Frustrated O(2) quantum rotors on the face-centred cubic lattice

Each site of the infinite face-centred cubic lattice has a unit vector n with 2 components, whose squared angular momentum L² has levels l². A site has 12 neighbours.
H = ½ Σ L_i² + (1/8) Σ_⟨ij⟩ n_i·n_j.
Bound the ground-state energy per site, e.

Bounds are rounded outwards (lower ones down, upper ones up). Gaps come from the printed bounds.

Write the coupling as −¾n·γn, where the matrix γ has −1/12 on bonds. Since (Σ n)² ≥ 0 on each tetrahedron, −1 ≤ γ ≤ 1/3, and dropping L² gives e ≥ −1/4. Next give each bond the share |γ_ij| of its ends' kinetic energy. Its ground state is rotation invariant, and there it is |γ_ij| times the pendulum L² − (3/2) cos θ, with cos θ = −n_i·n_j, which is tridiagonal on the zonal harmonics C_l, since cos θ C_l = ½(C_(l+1) + C_|l−1|). Its off-diagonal entries are negative, so putting any positive numbers in place of the C_l bounds it by the least ratio of a row's value to its C_l. Successive ratios C_l/C_(l−1) = 0.473, 0.162, 0.0838, 1, 1, … give at least −0.7096. The shares add up to ½ per site, so e ≥ −0.355.

Completing a square gives L_i² ≥ div F_i − F_i² for any tangent field F_i. For a matrix B = b(γ), let F_i be the part of (Bn)_i tangent to the sphere, and s = n_i·(Bn)_i. Then L_i² ≥ B_ii − s + s² − (Bn)_i², and s² − s ≥ −1/4. What is left of H is a quadratic form in unit vectors, which its extreme eigenvalue bounds, so
e ≥ ½ tr b − 1/8 − ½ max(b² + (3/2)γ),
with the trace taken per site and the maximum over −1 ≤ γ ≤ 1/3. Closed walks give tr γ² = 12/12² = 1/12, tr γ³ = −48/12³ = −1/36, tr γ⁴ = 540/12⁴, tr γ⁵ = −4320/12⁵ and tr γ⁶ = 42240/12⁶, while tr γ = 0.
b = 0.675 − 0.797γ has tr b = 0.675 and b² + (3/2)γ = 0.455625 + 0.42405γ + 0.635209γ² ≤ 0.6676, so e ≥ −0.122.
b = 0.75 − 1.11γ − 0.7γ² has tr b ≈ 0.69167 and b² + (3/2)γ = 0.5625 − 0.165γ + 0.1821γ² + 1.554γ³ + 0.49γ⁴ ≤ 0.593, so e ≥ −0.076.
b = 0.75 − 1.07γ − 0.98γ² − 0.59γ³ has tr b ≈ 0.68472 and b² + (3/2)γ = 0.5625 − 0.105γ − 0.3251γ² + 1.2122γ³ + 2.223γ⁴ + 1.1564γ⁵ + 0.3481γ⁶ ≤ 0.569, so e ≥ −0.068.
The spherical model's b = √(0.5183 − (3/2)γ) has tr b ≥ 0.6547 by Gauss quadrature, so e ≥ −0.057.

From above, independent rotors with |ψ|² = exp(κ cos θ), about axes that sum to zero on each tetrahedron, have ⟨cos θ⟩ = m(κ) = I₁(κ)/I₀(κ) and energy (1/8)κm − ¼m². No κ that was tried goes below 0. Let |ψ|² be the distribution of the directions of Gaussian vectors, each component with covariance R = (1/2 + 0.28 − (3/2)γ)^(−1/2). Their correlation ρ ≤ −0.06739 across bonds gives ⟨n_i·n_j⟩ = (π/4)ρ ₂F₁(½, ½; 2; ρ²) ≤ −0.05295. The kinetic energy is ⅛ of the Fisher information under rotations, which forgetting the lengths can't raise. So it is at most ¼(R_ii (R⁻¹)_ii − 1) ≤ 0.01771, and e ≤ 0.01771 − 3/4 × 0.05295 ≤ −0.022.

The table collects the lower bounds, by the degree of b. Gaps to −0.022 are relative to the best trial state's |e|, 0.022.
method | e ≥ | gap | seconds
single bonds | −0.355 | 1514% | –
degree 1 | −0.122 | 455% | 0.006
degree 2 | −0.076 | 245% | 0.008
degree 3 | −0.068 | 209% | 0.01
degree 5 | −0.060 | 173% | 0.03
degree 8 | −0.058 | 164% | 0.1
square root | −0.057 | 159% | 0.1
So −0.057 ≤ e ≤ −0.022. Second-order perturbation theory gives −(6 × 1/64)/2 ≈ −0.047, which isn't excluded.

With the coupling scaled, and the better lower bound's gap relative to the size of the upper bound:
factor | e ≥ (bonds) | e ≥ (square root) | e ≤ | state | gap
1/8 | −0.00867 | −0.00132 | −0.00043 | Gaussian | 207%
1/4 | −0.03342 | −0.00483 | −0.00165 | Gaussian | 193%
1/2 | −0.1175 | −0.0170 | −0.0061 | Gaussian | 179%
2 | −0.923 | −0.177 | −0.073 | Gaussian | 142%
4 | −2.168 | −0.492 | −0.352 | product | 40%
16 | −10.308 | −2.858 | −2.647 | product | 8.0%